One electron on the bare nuclei of C₂H₈OSi (SMILES COC[SiH3])

The 12 nuclei of C₂H₈OSi are fixed by this idealized Z-matrix, in bohr and degrees:
C1
O2 C1 2.7
C3 O2 2.7 C1 112
Si4 C3 3.55 O2 116 C1 180
H5 C1 2.05 O2 108 C3 180
H6 C1 2.05 O2 110 C3 60
H7 C1 2.05 O2 110 C3 −60
H8 C3 2.05 O2 108 C1 60
H9 C3 2.05 O2 108 C1 −60
H10 Si4 2.8 C3 111 O2 −60
H11 Si4 2.8 C3 111 O2 60
H12 Si4 2.8 C3 110 O2 180
One nonrelativistic electron in ℝ³ has H = −½Δ − Σ Zᵢ/rᵢ in atomic units. We enclose the deepest levels of this ion, C₂H₈OSi⁴¹⁺.

Bounds are rounded outwards (lower ones down, upper ones up). Percentages come from the printed numbers.

Near a nucleus Z, the other 11 attract by Φ + U₁ + U₂ + …, where the multipole Uₗ has the angular mean square (Mₗrˡ)²/(2l+1), so M₁ is the field. Its 1s level should be near e = −Z²/2 − Φ. Distances are shown rounded, but all sums use them unrounded.
O2: Φ = 2×6/2.7 + 14/5.32 + 3×1/3.86 + 2×1/3.91 + 2×1/6.27 + 1/7.61 ≈ 8.815, so e ≈ −40.815. The fields, 0.82 from C1, 0.82 from C3, 0.49 from Si4, 0.067 from H5 and 7 more, combine to M₁ = 1.18; M₂ = 0.478 and M₃ = 0.194.
Si4: Φ = 6/7.76 + 8/5.32 + 6/3.55 + 1/9.18 + 2×1/8.32 + 2×1/4.59 + 3×1/2.8 ≈ 5.824, so e ≈ −103.824. The fields, 0.48 from C3, 0.28 from O2, 0.13 from H10, 0.13 from H11 and 7 more, combine to M₁ = 0.826; M₂ = 0.163 and M₃ = 0.074.

Cutting space into disjoint balls and their exterior, with Neumann conditions, lowers every level. For a nucleus alone in a ball of radius d, the slopes of hydrogen's regular s and p solutions at Zd give floors, in units of Z²: Si (d = 1) has its first two levels above −0.501×196 and −0.127×196; O (d = 0.7) has its first two levels above −0.503×64 and −0.181×64; C (d = 0.7) has no level under −0.522×36; H (d = 0.6) has no level under −2.557. In Si4's ball the others attract by at most Σ Z/(distance − 1) ≈ 6/6.76 + 8/4.32 + 6/2.55 + 1/8.18 + 2×1/7.32 + 2×1/3.59 + 3×1/1.8, which rounds up to 7.8. The exterior's potential is harmonic, so it is lowest on some ball's surface. For each ball, here are that attraction, the floors under its first two levels, and the floor under the potential on its surface.
ball | others | first | second | surface
C1 | 10.7 | −29.5 | – | −19.3
O2 | 11.2 | −43.4 | −22.8 | −22.7
C3 | 13.3 | −32.1 | – | −21.9
Si4 | 7.8 | −106.0 | −32.7 | −21.8
H8 (the worst H) | 13.1 | −15.7 | – | −14.8
So at most 2 levels lie under ρ = −32.7, set by Si4's second level, and the ground energy is at least −106, against −882 for the united atom. The balls tried give no ρ a full hartree above the 1s levels of C, so those aren't enclosed.

With that count, Temple's lower bound lies about σ²/(−32.7 − e) under the energy of a trial function with variance σ². A plain 1s has σ² ≈ M₁²/Z² + 9M₂²/2Z⁴ + 45M₃²/Z⁶. The factor 1 + Σ Uₗ(1/(lZ²) + r/((l+1)Z)), over l ≤ L, cancels those multipoles and gains about 9M₁²/4Z⁴ + 15M₂²/2Z⁶ + 525M₃²/8Z⁸.
O2: σ² ≈ 1.18²/64 + 0.478²/910 + 0.194²/5825 ≈ 0.022, and with every remainder bounded it is at most 0.022, costing 0.022/8.12 = 0.0027. Polarizing gains 0.00076 + 6.5×10⁻⁶ + 1.5×10⁻⁷, and leaves σ² ≤ 0.00027, 1.3×10⁻⁵, 4.8×10⁻⁶ for L = 1, 2, 3.
Si4: σ² ≈ 0.826²/196 + 0.163²/8537 + 0.074²/167323 ≈ 0.0035, and with every remainder bounded it is at most 0.0035, costing 0.0035/71.1 = 4.9×10⁻⁵. Polarizing gains 4.0×10⁻⁵ + 2.6×10⁻⁸ + 2.4×10⁻¹⁰, and leaves σ² ≤ 3.4×10⁻⁶, 4.6×10⁻⁸, 1.2×10⁻⁸ for L = 1, 2, 3.

Lehmann's method treats the 2 functions together: if (H−λ)(H−ρ) is negative on the span of m of them, m levels lie between λ and ρ. Terms between sites are bounded by Cauchy–Schwarz. This and Ritz's upper bounds take 0.2 s of interval arithmetic. The table has each level's enclosure without polarization, its widths before rounding as L grows, and the best enclosure.
level | near | L=0 | widths at L=1, 2, 3 | best | width/Φ
1 | Si4 | [−103.824182, −103.824132] | 5×10⁻⁸, 6×10⁻¹⁰, 2×10⁻¹⁰ | [−103.824172498, −103.824172497] | 2×10⁻⁸%
2 | O2 | [−40.8180, −40.8152] | 3×10⁻⁵, 1×10⁻⁶, 5×10⁻⁷ | [−40.8159994, −40.8159987] | 8×10⁻⁶%

To more digits O2's e is in [−40.8152298, −40.8152297], so level 2 lies between 0.000768 and 0.000770 below it. The balls' −106 was 2.1% too low.